# Completing a square for each off-diagonal term: one Ge–F σ bond and one empty orbital of GeF⁺ at 2.95 Å

GeF⁺, with its nuclei 2.95 Å apart along z. We keep 2 electrons in 3 localized RHF/def2-TZVP orbitals, and freeze the other 38. Filled in the mean field: 1 = σ(Ge–F). Empty: 2 = p(Ge), 3 = σ*(Ge–F). Only the repulsion integrals that round to at least 10 millihartree in size are kept, and the mean field of the others is included in h.

H = Σ h_pq E_pq + ½ Σ (pq|rs) (E_pq E_rs − δ_qr E_ps), where E_pq = a†_p↑ a_q↑ + a†_p↓ a_q↓. It is defined by these rounded integrals, in units of 5 millihartree, with h_pq = h_qp and (pq|rs) = (qp|rs) = (rs|pq). Any others are zero.
h11 = −247, h22 = −148, h33 = −172, h13 = 38
(11|11) = 122, (11|22) = 42, (11|33) = 72, (22|22) = 72, (22|33) = 58, (33|33) = 69
(13|13) = 29, (23|23) = 3
(11|13) = −38, (22|13) = 12, (33|13) = −3
(12|23) = 2

Proved bounds are rounded outwards, the gaps between them come from the printed numbers, and a number after “at most” is rounded up. Means, estimates and other approximate numbers below are rounded one at a time, so a list of them can miss its exact total in the last digit, and one that shows as zero may just be small. The bounds and gains that are used to compare choices come from unrounded coefficients, so a proof with rounded ones can differ from them. Choices that are combined are tuned again together, so their gains do not simply add.

The aim is to bound the lowest energy E with one up and one down electron from below, by using the Cauchy–Schwarz inequality to trade every term that moves electrons for terms that only count them.

## A trial state

H is small enough to diagonalize numerically, so we use the ground state and its energy to choose a short trial state, allowing up to nine configurations and 30 determinants in all. For an upper bound, mix these configurations, where |↑0↓⟩ means a†_1↑ a†_3↓ acting on the vacuum, and so on:
φ1 = |200⟩
φ2 = |002⟩
φ3 = |↑0↓⟩ − |↓0↑⟩
The determinant |200⟩ has the energy −2·247 + 122 = −372. By the Slater–Condon rules, the lower triangle of ⟨φi|H + 372|φj⟩ is
φ1: 0
φ2: 29, 97
φ3: 0, 70, 108
Take ψ = 10 φ1 − 4 φ2 + 2 φ3. Then ⟨ψ|H + 372|ψ⟩ = −1456 and ⟨ψ|ψ⟩ = 124, so E ≤ −372 − 1456/124 ≤ −383.74.

## The terms to pay for

Write a1 = a_1↑ and b1 = a_1↓, x1 = a1†a1 and y1 = b1†b1 for their occupations, x1′ = 1 − x1, and so on. Let D be the part of H that is diagonal in these occupations. The ground state can be taken even or odd under reversing all spins. Then a term and its mirror image have the same mean, so we add their coefficients, and we average over each determinant and its mirror image. Measured from −372, D has the values
|200⟩ 0, |↑↓0⟩ 19, |↑0↓⟩ 25, |002⟩ 97, |0↑↓⟩ 110, |020⟩ 148

The amplitude of a single hop can depend on the other occupations. Wherever the hop can act, we can rewrite it by using x + x′ = 1 and the fixed numbers of electrons: the x add up to 1 and the y add up to 1. We choose the form whose pieces will be cheapest, which usually means factors that are rarely 1 in ψ:
a3†a1: 76 − 76 y1 + 20 x2 + 24 y2 − 6 y3 becomes 100 y2 + 70 y3

The rest of H is then Σ t (X + X†), with these terms.

| term | X | t | 2t ⟨X⟩ in ψ |
| --- | --- | --- | --- |
| 1 | a1†b3†b2a2 | 4 | 0.00 |
| 2 | a1†b3†b1a3 | 29 | 1.87 |
| 3 | a2†b3†b2a1 | 4 | 0.00 |
| 4 | a2†b3†b2a3 | 3 | 0.00 |
| 5 | a3†b3†b1a1 | 29 | −18.71 |
| 6 | a3†b3†b2a2 | 3 | 0.00 |
| 7 | y2a3†a1 | 100 | 0.00 |
| 8 | y3a3†a1 | 70 | −9.03 |

## Choosing how to factor each term

If X = ±A†B, and α and β are positive with αβ ≥ t², then
α A†A + β B†B + t (X + X†) = (αA ± tB)†(αA ± tB)/α + (β − t²/α) B†B ≥ 0.
So the term can be traded for −α A†A − β B†B, which is diagonal. In a state where these two have the means p and q, the best ratio is α/β = q/p, and the trade costs 2|t| √(pq). We want the factoring with the smallest pq, among those with at most two fermion operators in each factor. To estimate p and q, use ψ, adding 0.001 to the probability of every determinant, without normalizing again, so that none is free.

Term 1, a1†b3†b2a2:
(b3a1)†(b2a2): ⟨x1y3⟩ ≈ 0.033 and ⟨x2y2⟩ ≈ 0.001, which costs about 0.05
−(b2†a1)†(b3†a2): ⟨x1y2′⟩ ≈ 0.841 and ⟨x2y3′⟩ ≈ 0.002, which costs about 0.33
(a2†a1)†(b3†b2): ⟨x1x2′⟩ ≈ 0.842 and ⟨y2y3′⟩ ≈ 0.003, which costs about 0.40
(b2†b3)†(a1†a2): ⟨y2′y3⟩ ≈ 0.164 and ⟨x1′x2⟩ ≈ 0.003, which costs about 0.18
−(a2†b3)†(a1†b2): ⟨x2′y3⟩ ≈ 0.163 and ⟨x1′y2⟩ ≈ 0.002, which costs about 0.14
(a2†b2†)†(a1†b3†): ⟨x2′y2′⟩ ≈ 1.0040 and ⟨x1′y3′⟩ ≈ 0.0363, which costs about 1.53
Take (b3a1)†(b2a2).

Term 5, a3†b3†b1a1:
(b3a3)†(b1a1): ⟨x3y3⟩ ≈ 0.130 and ⟨x1y1⟩ ≈ 0.807, which costs about 18.79
−(b1†a3)†(b3†a1): ⟨x3y1′⟩ ≈ 0.1310 and ⟨x1y3′⟩ ≈ 0.8085, which costs about 18.88
(a1†a3)†(b3†b1): ⟨x1′x3⟩ ≈ 0.1643 and ⟨y1y3′⟩ ≈ 0.8417, which costs about 21.57
(b1†b3)†(a3†a1): ⟨y1′y3⟩ ≈ 0.1643 and ⟨x1x3′⟩ ≈ 0.8417, which costs about 21.57
−(a1†b3)†(a3†b1): ⟨x1′y3⟩ ≈ 0.1310 and ⟨x3′y1⟩ ≈ 0.8085, which costs about 18.88
(a1†b1†)†(a3†b3†): ⟨x1′y1′⟩ ≈ 0.133 and ⟨x3′y3′⟩ ≈ 0.810, which costs about 19.04
Take (b3a3)†(b1a1).

Term 7, y2a3†a1:
(b2a3)†(b2a1): ⟨x3y2⟩ ≈ 0.001 and ⟨x1y2⟩ ≈ 0.001, which costs about 0.20
−(a1†b2)†(a3†b2): ⟨x1′y2⟩ ≈ 0.002 and ⟨x3′y2⟩ ≈ 0.002, which costs about 0.40
(y2)†(a3†a1): ⟨y2⟩ ≈ 0.003 and ⟨x1x3′⟩ ≈ 0.842, which costs about 10.05
(a1†a3)†(y2): ⟨x1′x3⟩ ≈ 0.164 and ⟨y2⟩ ≈ 0.003, which costs about 4.44
Take (b2a3)†(b2a1).

Term 8, y3a3†a1:
(b3a3)†(b3a1): ⟨x3y3⟩ ≈ 0.1300 and ⟨x1y3⟩ ≈ 0.0333, which costs about 9.21
−(a1†b3)†(a3†b3): ⟨x1′y3⟩ ≈ 0.1310 and ⟨x3′y3⟩ ≈ 0.0343, which costs about 9.38
(y3)†(a3†a1): ⟨y3⟩ ≈ 0.1643 and ⟨x1x3′⟩ ≈ 0.8417, which costs about 52.06
(a1†a3)†(y3): ⟨x1′x3⟩ ≈ 0.1643 and ⟨y3⟩ ≈ 0.1643, which costs about 23.00
Take (b3a3)†(b3a1).

## Balancing the squares

Factor the other terms by the same rule. The bound will be the lowest value of what is left of D, so no determinant may be lowered too far. Each proof is tuned with a small margin for rounding and a slight preference for small α and β, which can lower its bound a little. With the ratios that suit ψ, |↑0↓⟩ would be left at about −73.6. Shifting the ratios numerically, to make the lowest value as high as possible, gives these.

| term | t | X | α A†A | β B†B | slack in ψ |
| --- | --- | --- | --- | --- | --- |
| 1 | 4 | (b3a1)†(b2a2) | 0.15 x1y3 | 114 x2y2 | 0.00 |
| 2 | 29 | (b3a1)†(b1a3) | 29 x1y3 | 29 x3y1 | 3.74 |
| 3 | 4 | (b3a2)†(b2a1) | 4.3 x2y3 | 3.73 x1y2 | 0.00 |
| 4 | 3 | (b3a2)†(b2a3) | 3 x2y3 | 3 x3y2 | 0.00 |
| 5 | 29 | (b3a3)†(b1a1) | 28.71 x3y3 | 29.3 x1y1 | 8.62 |
| 6 | 3 | (b3a3)†(b2a2) | 0.15 x3y3 | 62 x2y2 | 0.02 |
| 7 | 100 | (b2a3)†(b2a1) | 107 x3y2 | 93.46 x1y2 | 0.00 |
| 8 | 70 | (b3a3)†(b3a1) | 97.2 x3y3 | 50.42 x1y3 | 5.14 |

What is left of D is
|200⟩ −29.3, |↑↓0⟩ −29.595, |↑0↓⟩ −29.285, |002⟩ −29.06, |0↑↓⟩ 51.35, |020⟩ −28
Its lowest value gives E ≥ −372 − 29.595 = −401.595. That is at most 17.86 below the upper bound. The slacks in the table account for 17.52, and determinants that are left above the lowest for 0.33. Rounding accounts for the remaining 0.01.

## Looking for better squares

No ratios can do much better with these squares, because they can't rule out a mixture of determinants with about these probabilities, each including its mirror image, in which the terms lower the energy by as much as the squares allow:
|200⟩ 0.168, |↑0↓⟩ 0.661, |002⟩ 0.171, |020⟩ 0.00040
These are rounded, and any under 0.000001 are left out, so they may not add up to exactly 1.

A new square can help only if it rules that mixture out.
- Another factoring can help only if its pq is smaller for the mixture.
- Putting 1 = a†a + aa† between A† and B, for any spin orbital, gives factors with one more fermion operator, which lower fewer determinants.
- A square of two products lets its term lower the energy, whatever its sign in ψ. If the term doesn't really lower the energy, add a third product that cancels the other two on ψ. Its cross terms change other terms' coefficients.

For each term, we scan all the other factorings, and all the ways to insert 1 just once in its present factoring, to find which cost least for the mixture. We also scan the terms' factors for a third product that cancels well. The candidates are the most promising few of each kind, judged by their costs and by the terms' signs in ψ.

With the best unrounded ratios, the squares so far give about −401.24. Here are the candidates that the scan picks, with costs from the unrounded probabilities, and each with the rise from that when all the ratios are balanced again (computed, not proved).
1. Square b3a1 + b2a2 − b1a3 for term 1. That term's full cost for the mixture is 0.09, and it contributes 0.00 in ψ. Rise: 0.00.
2. Factor some of term 2 as −(b1†a1)†(b3†a3). Its cost for the mixture goes from 19.16 to 19.16. Rise: 0.00.
3. Square b3a1 + b1a3 + b3a3 for term 2. That term's full cost for the mixture is 19.16, and it contributes 1.87 in ψ. Rise: 17.33.
4. Factor some of term 5 as −(b1†a3)†(b3†a1). Its cost for the mixture goes from 9.83 to 9.83. Rise: 0.00.
5. Square b3a3 + b3a1 + b1a3 for term 8. That term's full cost for the mixture is 33.26, and it contributes −9.03 in ψ. Rise: 17.33.
We add them in turn, largest rise first, and keep up to four that each gain more than 0.03 plus 6% of the gap to the upper bound, both alone and on top of those already kept. If together they close less than 15% of that gap, we keep none.
Take candidate 3, for a bound of about −383.91.

We scan again, and try five candidates, but none raises the bound by as much as 0.01 (computed, not proved).

## The improved proof

With |A|² = A†A, subtract
29|b3a1 + b1a3 + b3a3|², which takes 29 x1y3 + 29 x3y1 + 29 x3y3 from D
That leaves t = 0 for term 2 and t = 12 for term 8.

| term | t | X | α A†A | β B†B | slack in ψ |
| --- | --- | --- | --- | --- | --- |
| 1 | 4 | (b3a1)†(b2a2) | 0.2 x1y3 | 80 x2y2 | 0.01 |
| 3 | 4 | (b3a2)†(b2a1) | 6.72 x2y3 | 2.39 x1y2 | 0.00 |
| 4 | 3 | (b3a2)†(b2a3) | 3 x2y3 | 3 x3y2 | 0.00 |
| 5 | 29 | (b3a3)†(b1a1) | 70.3 x3y3 | 11.97 x1y1 | 0.01 |
| 6 | 3 | (b3a3)†(b2a2) | 0.12 x3y3 | 78 x2y2 | 0.02 |
| 7 | 100 | (b2a3)†(b2a1) | 168 x3y2 | 59.53 x1y2 | 0.00 |
| 8 | 12 | (b3a3)†(b3a1) | 9.3 x3y3 | 15.5 x1y3 | 0.15 |

What is left of D is
|200⟩ −11.97, |↑↓0⟩ −11.96, |↑0↓⟩ −11.85, |002⟩ −11.72, |0↑↓⟩ 19.64, |020⟩ −10
Its lowest value gives E ≥ −372 − 11.97 = −383.97. That is at most 0.23 below the upper bound. The slacks in the table account for 0.19, the squares of three products for 0.00, and determinants that are left above the lowest for 0.04.

## Result

So −383.97 ≤ E ≤ −383.74 is proved for this Hamiltonian. The window is 0.23 wide (about 1.1 millihartree), against the 11.74 by which the upper bound lies below the lowest determinant. Diagonalizing in floating point gives E ≈ −383.76, which isn't part of the proof.

# The same method for 4 electrons in 4 orbitals of triplet pyridazine

Triplet pyridazine (C₄H₄N₂, SMILES c1ccnnc1, with its heavy atoms numbered from the left). It lies in the yz plane. Bond lengths in Å: C1–C2 1.45; N4–N5 1.29; N5–C6 1.33. We keep 4 electrons in 4 localized ROHF/6-31G* orbitals of the triplet, and freeze the other 38. Filled in the mean field: 1 = σ(N5–C6). Half filled: 2 = π*(N4–N5), 3 = px(C1) − px(C2) + px(N4) − px(N5). Empty: 4 = σ*(N5–C6). Only the repulsion integrals that round to at least 40 millihartree in size are kept, and the mean field of the others is included in h.

H = Σ h_pq E_pq + ½ Σ (pq|rs) (E_pq E_rs − δ_qr E_ps), where E_pq = a†_p↑ a_q↑ + a†_p↓ a_q↓. It is defined by these rounded integrals, in units of 10 millihartree, with h_pq = h_qp and (pq|rs) = (qp|rs) = (rs|pq). Any others are zero.
h11 = −260, h22 = −166, h33 = −136, h44 = −121, h12 = 2, h14 = −20
(11|11) = 78, (11|22) = 43, (11|33) = 38, (11|44) = 69, (22|22) = 50, (22|33) = 37, (22|44) = 40, (33|33) = 36, (33|44) = 36, (44|44) = 70
(12|12) = 5, (14|14) = 14
(11|14) = 9, (22|14) = 6, (22|24) = 4, (33|14) = 5, (44|12) = 4, (44|14) = 4
(14|24) = 4

The aim is to bound the lowest energy E with two up and two down electrons from below, by using the Cauchy–Schwarz inequality to trade every term that moves electrons for terms that only count them.

## A trial state

H is small enough to diagonalize numerically, so we use the ground state and its energy to choose a short trial state, allowing up to nine configurations and 30 determinants in all. For an upper bound, mix these configurations, where |2↑0↓⟩ means a†_1↑ a†_1↓ a†_2↑ a†_4↓ acting on the vacuum, and so on:
φ1 = |2200⟩
φ2 = |0202⟩
φ3 = |2↑0↓⟩ − |2↓0↑⟩
φ4 = |↑↓02⟩ − |↓↑02⟩
The determinant |2200⟩ has the energy −2·260 − 2·166 + 78 + 50 + 4·43 − 2·5 = −562. By the Slater–Condon rules, the lower triangle of ⟨φi|H + 562|φj⟩ is
φ1: 0
φ2: 14, 268
φ3: 8, 0, 156
φ4: −8, 12, 2, 432
Take ψ = 100 φ1 − 5 φ2 − 5 φ3 + 2 φ4. Then ⟨ψ|H + 562|ψ⟩ = −13152 and ⟨ψ|ψ⟩ = 10083, so E ≤ −562 − 13152/10083 ≤ −563.30.

## The terms to pay for

The ground state can be taken even or odd under reversing all spins. Then a term and its mirror image have the same mean, so we add their coefficients, and we average over each determinant and its mirror image. Measured from −562, D has the values
|2200⟩ 0, |2↑↓0⟩ 12, |2020⟩ 36, |↑2↓0⟩ 77, |2↑0↓⟩ 78, |↑↓20⟩ 93, |20↑↓⟩ 99, |↑↓↓↑⟩ 128, |↑20↓⟩ 129, |↑↑↓↓⟩ 137, |↑↓↑↓⟩ 142, |↑02↓⟩ 162, |0220⟩ 192, |2002⟩ 196, |↑↓02⟩ 211, |02↑↓⟩ 213, |0↑2↓⟩ 225, |↑0↓2⟩ 228, |0202⟩ 268, |0↑↓2⟩ 277, |0022⟩ 298

The amplitude of a single hop can depend on the other occupations. Wherever the hop can act, we can rewrite it by using x + x′ = 1 and the fixed numbers of electrons: the x add up to 2 and the y add up to 2. We choose the form whose pieces will be cheapest, which usually means factors that are rarely 1 in ψ:
a2†a1: 4 + 8 y4 becomes 4 x3′ + 4 x3 + 8 y4
a4†a1: −40 + 18 y1 + 12 x2 + 12 y2 + 10 x3 + 10 y3 + 8 y4 becomes −8 y1′ − 2 x2′ − 2 y2′ + 2 y4′

The rest of H is then Σ t (X + X†), with these terms.

| term | X | t | 2t ⟨X⟩ in ψ |
| --- | --- | --- | --- |
| 1 | a1†b2†b1a2 | 5 | 0.00 |
| 2 | a1†b4†b1a4 | 14 | 0.00 |
| 3 | a2†b2†b1a1 | 5 | 0.00 |
| 4 | a2†b4†b1a4 | 8 | 0.00 |
| 5 | a4†b4†b1a1 | 14 | −1.39 |
| 6 | a4†b4†b1a2 | 8 | −0.32 |
| 7 | x3a2†a1 | 4 | 0.00 |
| 8 | x3′a2†a1 | 4 | −0.01 |
| 9 | y4a2†a1 | 8 | −0.02 |
| 10 | y1′a4†a1 | −8 | 0.00 |
| 11 | x2′a4†a1 | −2 | 0.00 |
| 12 | y2′a4†a1 | −2 | 0.00 |
| 13 | y4′a4†a1 | 2 | 0.00 |
| 14 | y2a4†a2 | 8 | −0.79 |

## Choosing how to factor each term

Term 4, a2†b4†b1a4:
(b4a2)†(b1a4): ⟨x2y4⟩ ≈ 0.014 and ⟨x4y1⟩ ≈ 0.012, which costs about 0.21
−(b1†a2)†(b4†a4): ⟨x2y1′⟩ ≈ 0.011 and ⟨x4y4′⟩ ≈ 0.011, which costs about 0.18
(a4†a2)†(b4†b1): ⟨x2x4′⟩ ≈ 1.006 and ⟨y1y4′⟩ ≈ 1.006, which costs about 16.10
(b1†b4)†(a2†a4): ⟨y1′y4⟩ ≈ 0.015 and ⟨x2′x4⟩ ≈ 0.015, which costs about 0.24
−(a4†b4)†(a2†b1): ⟨x4′y4⟩ ≈ 0.011 and ⟨x2′y1⟩ ≈ 0.011, which costs about 0.18
(a4†b1†)†(a2†b4†): ⟨x4′y1′⟩ ≈ 0.009 and ⟨x2′y4′⟩ ≈ 0.011, which costs about 0.16
Take (a4†b1†)†(a2†b4†).

Term 5, a4†b4†b1a1:
(b4a4)†(b1a1): ⟨x4y4⟩ ≈ 0.0123 and ⟨x1y1⟩ ≈ 1.0057, which costs about 3.11
−(b1†a4)†(b4†a1): ⟨x4y1′⟩ ≈ 0.0119 and ⟨x1y4′⟩ ≈ 1.0032, which costs about 3.06
(a1†a4)†(b4†b1): ⟨x1′x4⟩ ≈ 0.0149 and ⟨y1y4′⟩ ≈ 1.0062, which costs about 3.43
(b1†b4)†(a4†a1): ⟨y1′y4⟩ ≈ 0.0149 and ⟨x1x4′⟩ ≈ 1.0062, which costs about 3.43
−(a1†b4)†(a4†b1): ⟨x1′y4⟩ ≈ 0.0119 and ⟨x4′y1⟩ ≈ 1.0032, which costs about 3.06
(a1†b1†)†(a4†b4†): ⟨x1′y1′⟩ ≈ 0.0115 and ⟨x4′y4′⟩ ≈ 1.0008, which costs about 3.00
Take (a1†b1†)†(a4†b4†).

Term 6, a4†b4†b1a2:
(b4a4)†(b1a2): ⟨x4y4⟩ ≈ 0.0123 and ⟨x2y1⟩ ≈ 1.0036, which costs about 1.78
−(b1†a4)†(b4†a2): ⟨x4y1′⟩ ≈ 0.01188 and ⟨x2y4′⟩ ≈ 1.00077, which costs about 1.74
(a2†a4)†(b4†b1): ⟨x2′x4⟩ ≈ 0.0149 and ⟨y1y4′⟩ ≈ 1.0062, which costs about 1.96
(b1†b4)†(a4†a2): ⟨y1′y4⟩ ≈ 0.0149 and ⟨x2x4′⟩ ≈ 1.0062, which costs about 1.96
−(a2†b4)†(a4†b1): ⟨x2′y4⟩ ≈ 0.0094 and ⟨x4′y1⟩ ≈ 1.0032, which costs about 1.55
(a2†b1†)†(a4†b4†): ⟨x2′y1′⟩ ≈ 0.0094 and ⟨x4′y4′⟩ ≈ 1.0008, which costs about 1.55
Take (a2†b1†)†(a4†b4†).

Term 9, y4a2†a1:
(b4a2)†(b4a1): ⟨x2y4⟩ ≈ 0.014 and ⟨x1y4⟩ ≈ 0.012, which costs about 0.21
−(a1†b4)†(a2†b4): ⟨x1′y4⟩ ≈ 0.012 and ⟨x2′y4⟩ ≈ 0.009, which costs about 0.17
(y4)†(a2†a1): ⟨y4⟩ ≈ 0.024 and ⟨x1x2′⟩ ≈ 0.015, which costs about 0.30
(a1†a2)†(y4): ⟨x1′x2⟩ ≈ 0.015 and ⟨y4⟩ ≈ 0.024, which costs about 0.30
Take −(a1†b4)†(a2†b4).

Term 14, y2a4†a2:
(b2a4)†(b2a2): ⟨x4y2⟩ ≈ 0.0144 and ⟨x2y2⟩ ≈ 1.0032, which costs about 1.92
−(a2†b2)†(a4†b2): ⟨x2′y2⟩ ≈ 0.01188 and ⟨x4′y2⟩ ≈ 1.00077, which costs about 1.74
(y2)†(a4†a2): ⟨y2⟩ ≈ 1.015 and ⟨x2x4′⟩ ≈ 1.006, which costs about 16.17
(a2†a4)†(y2): ⟨x2′x4⟩ ≈ 0.015 and ⟨y2⟩ ≈ 1.015, which costs about 1.97
Take −(a2†b2)†(a4†b2).

## Balancing the squares

Factor the other terms by the same rule. With the ratios that suit ψ, |0↑2↓⟩ would be left at about −43.9. Shifting the ratios numerically, to make the lowest value as high as possible, gives these.

| term | t | X | α A†A | β B†B | slack in ψ |
| --- | --- | --- | --- | --- | --- |
| 1 | 5 | (a2†b1†)†(a1†b2†) | 5 x2′y1′ | 5 x1′y2′ | 0.01 |
| 2 | 14 | (a4†b1†)†(a1†b4†) | 14 x4′y1′ | 14 x1′y4′ | 0.00 |
| 3 | 5 | (a1†b1†)†(a2†b2†) | 0.98 x1′y1′ | 25.6 x2′y2′ | 0.00 |
| 4 | 8 | (a4†b1†)†(a2†b4†) | 17.4 x4′y1′ | 3.68 x2′y4′ | 0.01 |
| 5 | 14 | (a1†b1†)†(a4†b4†) | 107 x1′y1′ | 1.84 x4′y4′ | 0.70 |
| 6 | 8 | (a2†b1†)†(a4†b4†) | 78.6 x2′y1′ | 0.82 x4′y4′ | 0.53 |
| 7 | 4 | (a3a2)†(a3a1) | 8.74 x2x3 | 1.84 x1x3 | 0.00 |
| 8 | 4 | −(a1†a3†)†(a2†a3†) | 4 x1′x3′ | 4 x2′x3′ | 0.02 |
| 9 | 8 | −(a1†b4)†(a2†b4) | 8 x1′y4 | 8 x2′y4 | 0.01 |
| 10 | −8 | −(a1†b1†)†(a4†b1†) | 9.92 x1′y1′ | 6.46 x4′y1′ | 0.02 |
| 11 | −2 | (a1†a2†)†(a2†a4†) | 27 x1′x2′ | 0.15 x2′x4′ | 0.00 |
| 12 | −2 | (b2†a4)†(b2†a1) | 26 x4y2′ | 0.16 x1y2′ | 0.01 |
| 13 | 2 | −(a1†b4†)†(a4†b4†) | 12 x1′y4′ | 0.34 x4′y4′ | 0.34 |
| 14 | 8 | −(a2†b2)†(a4†b2) | 21.1 x2′y2 | 3.04 x4′y2 | 2.28 |

What is left of D is
|2200⟩ −6.04, |2↑↓0⟩ −5.985, |2020⟩ 1.57, |↑2↓0⟩ 34.66, |2↑0↓⟩ 63.53, |↑↓20⟩ −5.505, |20↑↓⟩ 51.405, |↑↓↓↑⟩ 60.94, |↑20↓⟩ 93.55, |↑↑↓↓⟩ 79.1, |↑↓↑↓⟩ 33.705, |↑02↓⟩ 26.755, |0220⟩ −4.54, |2002⟩ 132.24, |↑↓02⟩ 131.15, |02↑↓⟩ 51.28, |0↑2↓⟩ −3.39, |↑0↓2⟩ 104.52, |0202⟩ 138.1, |0↑↓2⟩ 63.75, |0022⟩ −3.1
Its lowest value gives E ≥ −562 − 6.04 = −568.04. That is at most 4.74 below the upper bound. The slacks in the table account for 3.93, and determinants that are left above the lowest for 0.81.

## Looking for better squares

No ratios can do much better with these squares, because they can't rule out a mixture of determinants with about these probabilities, each including its mirror image, in which the terms lower the energy by as much as the squares allow:
|2200⟩ 0.735, |2↑↓0⟩ 0.229, |↑↓20⟩ 0.019, |0220⟩ 0.016, |0022⟩ 0.00064
These are rounded, and any under 0.000001 are left out, so they may not add up to exactly 1.

With the best unrounded ratios, the squares so far give about −567.96. Here are the candidates that the scan picks, with costs from the unrounded probabilities, and each with the rise from that when all the ratios are balanced again (computed, not proved).
1. Square a2†b1† + a1†b2† + 0.04 a4†b4† for term 1. That term's full cost for the mixture is 0.10, and it contributes 0.00 in ψ. Rise: 0.07.
2. Factor some of term 5 as (b4a4)†(b1a1). Its cost for the mixture goes from 3.63 to 0.70. Rise: 0.74.
3. Insert x4 + x4′ in term 5, for (a1†b1†a4)†(x4′b4†). Its cost for the mixture goes from 3.63 to 0.71. Rise: 0.72.
4. Insert x4 + x4′ in term 6, for (a2†b1†a4)†(x4′b4†). Its cost for the mixture goes from 1.62 to 0.40. Rise: 0.23.
5. Square a1†b4 − a2†b4 − 0.03 a4†b1 for term 9. That term's full cost for the mixture is 0.01, and it contributes −0.02 in ψ. Rise: 0.00.
6. Square a1†b1† + a4†b1† + 0.05 a4†b4† for term 10. That term's full cost for the mixture is 0.33, and it contributes 0.00 in ψ. Rise: 0.00.
7. Factor some of term 14 as (b2a4)†(b2a2). Its cost for the mixture goes from 5.27 to 0.00. Rise: 2.14.
8. Insert x4 + x4′ in term 14, for −(a2†b2a4)†(x4′b2). Its cost for the mixture goes from 5.27 to 0.00. Rise: 2.14.
Take candidates 2 and 7, for a bound of about −564.76. The other large rises overlap with these.

What can't be ruled out now is a mixture of determinants with about these probabilities, each including its mirror image, in which the terms lower the energy by as much as the squares allow:
|2200⟩ 0.980, |2↑↓0⟩ 0.000041, |2020⟩ 0.000022, |2↑0↓⟩ 0.000017, |↑↓20⟩ 0.012, |↑↓02⟩ 0.00011, |0↑2↓⟩ 0.000018, |0202⟩ 0.0058, |0↑↓2⟩ 0.00060, |0022⟩ 0.0015
These are rounded, and any under 0.000001 are left out, so they may not add up to exactly 1.

With the best unrounded ratios, the squares so far give about −564.76. Here are the candidates that the scan picks, with costs from the unrounded probabilities, and each with the rise from that when all the ratios are balanced again (computed, not proved).
1. Square a2†b1† + a1†b2† + 0.04 a4†b4† for term 1. That term's full cost for the mixture is 0.08, and it contributes 0.00 in ψ. Rise: 0.07.
2. Insert x2 + x2′ in term 5, for −(b4a4a2)†(b1a2a1) + (a2†b4a4)†(a2†b1a1). Its cost for the mixture goes from 2.48 to 2.18. Rise: 0.05.
3. Factor some of term 6 as −(a2†b4)†(a4†b1). Its cost for the mixture goes from 1.41 to 0.69. Rise: 0.20.
4. Insert x3 + x3′ in term 6, for (a2†b1†a3)†(a4†b4†a3) − (a2†a3†b1†)†(a3†a4†b4†). Its cost for the mixture goes from 1.41 to 0.27. Rise: 0.37.
5. Square a1†b4 − a2†b4 − 0.03 a4†b1 for term 9. That term's full cost for the mixture is 0.06, and it contributes −0.02 in ψ. Rise: 0.00.
6. Square a1†b1† + a4†b1† + 0.05 a4†b4† for term 10. That term's full cost for the mixture is 0.11, and it contributes 0.00 in ψ. Rise: 0.00.
7. Factor some of term 14 as (a2†a4)†(y2). Its cost for the mixture goes from 1.25 to 0.69. Rise: 0.04.
8. Insert y1 + y1′ in term 14, for (b2b1a4)†(b2b1a2) + (b1†b2a4)†(b1†b2a2). Its cost for the mixture goes from 1.25 to 0.14. Rise: 0.29.
Take candidates 4 and 8, for a bound of about −563.90.

We allow only two rounds, so we stop here.

## The improved proof

| term | t | X | α A†A | β B†B | slack in ψ |
| --- | --- | --- | --- | --- | --- |
| 1 | 5 | (a2†b1†)†(a1†b2†) | 5 x2′y1′ | 5 x1′y2′ | 0.01 |
| 2 | 14 | (a4†b1†)†(a1†b4†) | 14 x4′y1′ | 14 x1′y4′ | 0.00 |
| 3 | 5 | (a1†b1†)†(a2†b2†) | 2.02 x1′y1′ | 12.4 x2′y2′ | 0.01 |
| 4 | 8 | (a4†b1†)†(a2†b4†) | 7.09 x4′y1′ | 9.03 x2′y4′ | 0.02 |
| 5 | 6.9 | (a1†b1†)†(a4†b4†) | 101 x1′y1′ | 0.48 x4′y4′ | 0.04 |
| 5 | 7.1 | (b4a4)†(b1a1) | 104 x4y4 | 0.49 x1y1 | 0.12 |
| 6 | 8 | (a2†b1†a3)†(a4†b4†a3) | 38.8 x2′x3y1′ | 1.65 x3x4′y4′ | 0.00 |
| 6 | 8 | −(a2†a3†b1†)†(a3†a4†b4†) | 166 x2′x3′y1′ | 0.39 x3′x4′y4′ | 0.14 |
| 7 | 4 | (a3a2)†(a3a1) | 1.5 x2x3 | 10.7 x1x3 | 0.00 |
| 8 | 4 | −(a1†a3†)†(a2†a3†) | 6.03 x1′x3′ | 2.66 x2′x3′ | 0.02 |
| 9 | 8 | −(a1†b4)†(a2†b4) | 8 x1′y4 | 8 x2′y4 | 0.01 |
| 10 | −8 | −(a1†b1†)†(a4†b1†) | 7.92 x1′y1′ | 8.09 x4′y1′ | 0.02 |
| 11 | −2 | (a1†a2†)†(a2†a4†) | 3.42 x1′x2′ | 1.17 x2′x4′ | 0.00 |
| 12 | −2 | (b2†a4)†(b2†a1) | 2.43 x4y2′ | 1.65 x1y2′ | 0.00 |
| 13 | 2 | −(a1†b4†)†(a4†b4†) | 29 x1′y4′ | 0.14 x4′y4′ | 0.14 |
| 14 | 8 | (b2b1a4)†(b2b1a2) | 145 x4y1y2 | 0.45 x2y1y2 | 0.01 |
| 14 | 8 | (b1†b2a4)†(b1†b2a2) | 11.2 x4y1′y2 | 5.72 x2y1′y2 | 0.05 |

What is left of D is
|2200⟩ −1.95, |2↑↓0⟩ −1.405, |2020⟩ −1.71, |↑2↓0⟩ 35.435, |2↑0↓⟩ −1.66, |↑↓20⟩ 19.04, |20↑↓⟩ 67.465, |↑↓↓↑⟩ 23.805, |↑20↓⟩ 14.31, |↑↑↓↓⟩ 21.36, |↑↓↑↓⟩ 67.345, |↑02↓⟩ 70.91, |0220⟩ −0.61, |2002⟩ 64.37, |↑↓02⟩ −0.16, |02↑↓⟩ 46.885, |0↑2↓⟩ 36.995, |↑0↓2⟩ 5.305, |0202⟩ 22.11, |0↑↓2⟩ 14.12, |0022⟩ 0.01
Its lowest value gives E ≥ −562 − 1.95 = −563.95. That is at most 0.65 below the upper bound. The slacks in the table account for 0.59, and determinants that are left above the lowest for 0.06.

## Result

So −563.95 ≤ E ≤ −563.30 is proved for this Hamiltonian. The window is 0.65 wide (about 6.5 millihartree), against the 1.3 by which the upper bound lies below the lowest determinant. Diagonalizing in floating point gives E ≈ −563.32, which isn't part of the proof.